Ground-state energy of soft matter in 4 dimensions with the flat-topped repulsion exp(−(r/1.5)³)

Identical classical particles lie in 4 dimensions at mean density 1, with the pair energy v(r) = exp(−(r/1.5)³). They may coincide. Bound e₀, the infimum of the energy per particle e over all periodic configurations, with any cell and any number of particles in it.

Bounds are rounded outwards (lower ones down, upper ones up). Unless stated otherwise, gaps come from the printed bounds, and shares of the gap are rounded so that they add up.

Poisson summation gives, for any smooth and rapidly falling radial h,
e = [ĥ(0) − h(0)]/2 + ½ Σ n (v − h)(r) + ½ Σ m ĥ(k),
where n is the mean number of partners at distance r, m ≥ 0 is the Bragg intensity at |k| > 0 (1 for each reciprocal vector of a lattice), and transforms use exp(−2πik·x). The first term is Cohn and Kumar's bound if h ≤ v and ĥ ≥ 0. Numerically v̂(0) = 29.745, and v̂ dips to −0.27 at k = 0.61, so h = v isn't allowed. The D₄ crystal has its first Bragg shell at 1.189, and putting that at the dip would take (1.189/0.61)⁴ = 14 particles per site.

The best trial crystal from a wider scan, and four of its rivals, with each pair on a site costing v(0) = 1. Both v and e use the unrounded r, and e covers all shells, with the tail bounded.
crystal | per site | first three r (n) on other sites | v(r) | e, at most
D₄ | 15 | 2.34 (360), 3.31 (360), 4.054 (1440) | 0.0224, 2.16×10⁻⁵, 2.7×10⁻⁹ | 11.039
D₄ | 14 | 2.3 (336), 3.253 (336), 3.984 (1344) | 0.0271, 3.71×10⁻⁵, 7.3×10⁻⁹ | 11.067
D₄ | 16 | 2.378 (384), 3.364 (384), 4.12 (1536) | 0.0186, 1.27×10⁻⁵, 1.0×10⁻⁹ | 11.067
D₄ | 17 | 2.415 (408), 3.415 (408), 4.182 (1632) | 0.0154, 7.50×10⁻⁶, 3.8×10⁻¹⁰ | 11.148
D₄ | 13 | 2.258 (312), 3.193 (312), 3.911 (1248) | 0.0330, 6.45×10⁻⁵, 2.0×10⁻⁸ | 11.157

A certificate of degree 3. With x = 0.25πr² and y = πk²/0.25, the transform takes x, x², x³ times e⁻ˣ to 2 − y, 6 − 6y + y², 24 − 36y + 12y² − y³ times 0.25^(−2) e⁻ʸ. So
h = (0.9988 + 0.187x + 0.1146x² − 0.02873x³) e⁻ˣ has
ĥ = 0.25^(−2) (1.37088 + 0.15968y − 0.23016y² + 0.02873y³) e⁻ʸ.
Interval arithmetic proves h ≤ v and ĥ ≥ 0. It's nearly tight at r = 0 (v = 1.000, h = 0.9988), r = 2.4 (v = 0.01664, h = 0.01660) and k = 0.63 (ĥ = 0.00070). With ĥ(0) = 21.934 it gives e₀ ≥ 10.46.

Higher degrees, verified in the same way, with the best of five widths. Gaps are relative to the correlation energy, 3.834, by which the upper bound undercuts the 14.873 of uncorrelated particles. The shells (uncertified) are the first with a weight over 0.001 in the relaxed optimum, the cheapest n, m ≥ 0 that obey Poisson's formula to that degree. No configuration need have them.
degree | x/πr² | r (n) | k (m) | lower bound | gap | seconds (for that width)
3 | 0.25 | 0 (13.6), 2.402 (447) | 0.629 (30.6) | 10.495 | 14% | 0.04
7 | 0.25 | 0 (14), 2.375 (403), 3.815 (1519) | 0.613 (26.9), 0.985 (102) | 10.817 | 5.8% | 0.05
15 | 0.25 | 0 (14), 2.371 (398), 3.729 (1159) | 0.611 (26.4), 0.961 (77.1) | 10.854 | 4.8% | 0.08
27 | 0.4 | 0 (14), 2.371 (398), 3.724 (1140) | 0.611 (26.4), 0.96 (75.8) | 10.856 | 4.8% | 0.2
Degree 41 gave no better verified bound. So 10.856 ≤ e₀ ≤ 11.039.

The gap, from unrounded values, shell by shell in the best trial state:
shell | n or m | share of gap
r = 0 | 14 | under 0.1%
r = 2.34 | 360 | 4.3%
r = 3.31 | 360 | 41.1%
k = 0.604 | 24 | 3.3%
k = 0.855 | 24 | 36.7%
k = 1.047 | 96 | 6.8%
Farther shells supply 7.8%.

The last h also proves e₀ ≥ 11.356ρ − 0.5 at every density ρ. If no two particles are closer than r₀, h ≤ v is only needed beyond it, and degree 41 gives e ≥ 10.897 for r₀ = 0.1, e ≥ 11.015 for r₀ = 0.2 and e ≥ 11.433 for r₀ = 0.3. So no configuration that keeps all particles 0.3 apart can reach e₀.